Temple's bound with a proved gap for an eight-site piece of the triangular lattice in the Hubbard model

The sites, with one orbital each, lie on a triangular grid:

 1       2   3
   4   5       6
         7   8

The eight nearest-neighbour bonds are 2–3, 4–5, 7–8, 1–4, 2–5, 3–6, 5–7 and 6–8. The Hamiltonian is H = −t Σ hᵢⱼ + U Σ nᵢ↑nᵢ↓, where hᵢⱼ = Σσ (c†ᵢσ cⱼσ + h.c.) hops along a bond. Here t = 1 and U = 6, so energies are in units of t.

With four electrons and total spin 1, this finite lattice model has 378 multiplets, with energies E₀ ≤ E₁ ≤ …. We bound E₀ from both sides, using only products of the Hamiltonian with vectors.

Bounds are rounded outwards: lower ones (including Temple's ρ) down, and upper ones (the mean energies) up. Differences and percentages come from the printed numbers.

Temple's inequality says that a state with mean energy m and variance σ² gives E₀ ≥ m − σ²/(ρ − m), provided that m < ρ ≤ E₁. It follows from ⟨(H − E₀)(H − ρ)⟩ ≥ 0. A Ritz value for E₁ is an upper bound, so it can't serve as ρ. But the repulsion is positive, so no level Eⱼ falls as U grows, and at U = 0 all are known. The one-electron levels are ±2.136, ±1.414, ±1 and ±0.662. Listing their occupations from the lowest up, the free triplets begin:

level | occupations | energy
E₀ | 211 | −6.686
E₁ | 2101 | −6.348
E₂ | 121 | −5.964
E₃ | 2011 | −5.934
E₄ | 1201 | −5.626
E₅ | 112 | −5.550
E₆–E₈ | 1111 | −5.212

The free E₁ gives ρ = −6.348, but at U = 6 the best trial state has m = −5.5879063, which is above it. So start from E₆ ≥ −5.213 and raise U in steps, with the start and the steps planned from the numerical low spectrum up to the final U. Eⱼ ≥ x means that at most j levels lie below x, so finding i of them in a window under x leaves at most j − i below the window, there and at all larger U. Residuals verify each value to 10⁻⁴ (<0.01 s in all, without the planning).

U | known | eigenvalues found below that | conclusion
0.85 | E₆ ≥ −5.213 | −5.2185, −5.3073 | E₄ ≥ −5.308
1.85 | E₄ ≥ −5.308 | −5.3144 | E₃ ≥ −5.315
6 | E₃ ≥ −5.315 | −5.3229, −5.4042 | E₁ ≥ −5.405

So ρ = −5.405 is valid at U = 6, whereas such a chain from E₄ or E₅ is estimated to end near −5.66 or −5.59. The trial states are Lanczos vectors grown from the free ground triplet, which has Σ⟨nᵢ↑nᵢ↓⟩ = 0.00303 + 2×0.06295 + 2×0.05215 + 2×0.03264 + 0.10223 = 0.40074, and so m ≈ −6.686 + 6×0.40074. The tridiagonal matrix begins with −4.28, 2.40, −0.57, 2.33, 0.04 on its diagonal and 2.94, 1.96, 3.47, 3.02 beside it. Lehmann's bound is Temple's for the vector of the same Krylov space that makes it highest. Widths are shares of the 1.31 that m gains in all.

Lanczos steps | m ≥ E₀ | σ² | ρ − m | Temple | width | Lehmann | width
0 | −4.281 | 8.65 | −1.124 | no bound | – | no bound | –
1 | −5.390 | 0.477 | −0.015 | no bound | – | no bound | –
2 | −5.4956 | 0.272 | 0.0906 | −8.50 | 229% | −7.66 | 165%
3 | −5.546 | 0.0848 | 0.141 | −6.15 | 46% | −5.97 | 32%
4 | −5.567 | 0.0553 | 0.162 | −5.91 | 26% | −5.75 | 14%
6 | −5.5806 | 0.0102 | 0.1756 | −5.639 | 4.5% | −5.610 | 2.2%
8 | −5.5837 | 0.00590 | 0.1787 | −5.617 | 2.5% | −5.5935 | 0.75%
10 | −5.5859 | 0.00395 | 0.1809 | −5.608 | 1.7% | −5.5901 | 0.32%
12 | −5.587295 | 0.00177 | 0.182295 | −5.5971 | 0.75% | −5.5891 | 0.14%
15 | −5.58784 | 0.000169 | 0.18284 | −5.58877 | 0.071% | −5.58821 | 0.028%
20 | −5.5879063 | 0.0000020 | 0.1829063 | −5.587918 | 0.00089% | −5.587914 | 0.00059%

Taking E₀ ≈ −5.5879063, after six steps the upper bound is off by 0.0073 and Temple's by 0.051. The inequality allows the admixed states to sit at ρ, 0.183 above E₀, while their typical excitation energy σ²/(m − E₀) is 0.0102/0.0073 ≈ 1.4. Temple's last bound is −5.587918, and Lehmann's best gives −5.587914 ≤ E₀ ≤ −5.5879063. This triplet is nondegenerate, with the next at least 0.1829063 higher.